The saturation field of the spin-1 Heisenberg J₁–J₂ chain with single-ion anisotropy

Each site n ∈ ℤ has a spin Sₙ of length 1 (ħ = 1), and

H = H₀ − h Sᶻ_total, with H₀ = Σₙ [Sₙ·Sₙ₊₁ + 2 [Sₙ·Sₙ₊₂ + (Sᶻₙ)²]].

Bracket h_sat, the least h at which the polarized state is a ground state.

Upper bounds are rounded up, after adding a tiny safety margin.

The polarized state has ⟨H₀⟩ = 1 + 2 × 2 × 1 = 5 per site. A magnon (one spin lowered by a step) of momentum k costs h + T(k), with T(k) = −8 + 2 cos k + 4 cos 2k.

With u = cos k, h + T = h + 8u² + 2u − 12. This is h − 2 at k = 0 and h − 6 at k = π. Over all k, the largest root in h occurs at cos k = −1/8. Below it a magnon lowers the energy, so h_sat ≥ h₁ = 12.125, where h + T = 8(u + 0.125)².

For each spin let ν = s − Sᶻ and β = S⁺/√(2s). Then, summing the quadratic form over sites, H = const + β†(h + T)β + V, with

V = Σₙ [νₙνₙ₊₁ + 2 νₙνₙ₊₂ + (h − 4) νₙ(νₙ − 1)/2].

At h = 12.125, with |A|² = A†A, β†(h + T)β = Σₙ [(1/16) |4S⁺ₙ + S⁺ₙ₊₁ + 4S⁺ₙ₊₂|²]. Every part is nonnegative at h₁, so h_sat = h₁ exactly.

For comparison, H is the sum of the translates of

K = (1/2) (S₁·S₂ + S₂·S₃) + 2 S₁·S₃ + (2/3) [(Sᶻ₁)² + (Sᶻ₂)² + (Sᶻ₃)²] − h[(1/3) (Sᶻ₁ + Sᶻ₂ + Sᶻ₃)],

whose polarized state lies below all its states with 1, 2, 3 and 4 magnons beyond h ≈ 15.50000, 11.275, 8.185 and 5.637 respectively (no larger number needs more than the highest of these), so h_sat ≤ 15.50001. Adding to K the best terms that cancel between translates gives 12.12501.

With coupling g on (Sᶻₙ)², the cluster S₁…S₅ confirms each h₁ as h_sat to 0.00001:

g | h₁ | reached at
−2 | 8.125 | cos k = −1/8
0.5 | 10.625 | cos k = −1/8
1 | 11.125 | cos k = −1/8
3 | 13.125 | cos k = −1/8
4 | 14.125 | cos k = −1/8
6 | 16.125 | cos k = −1/8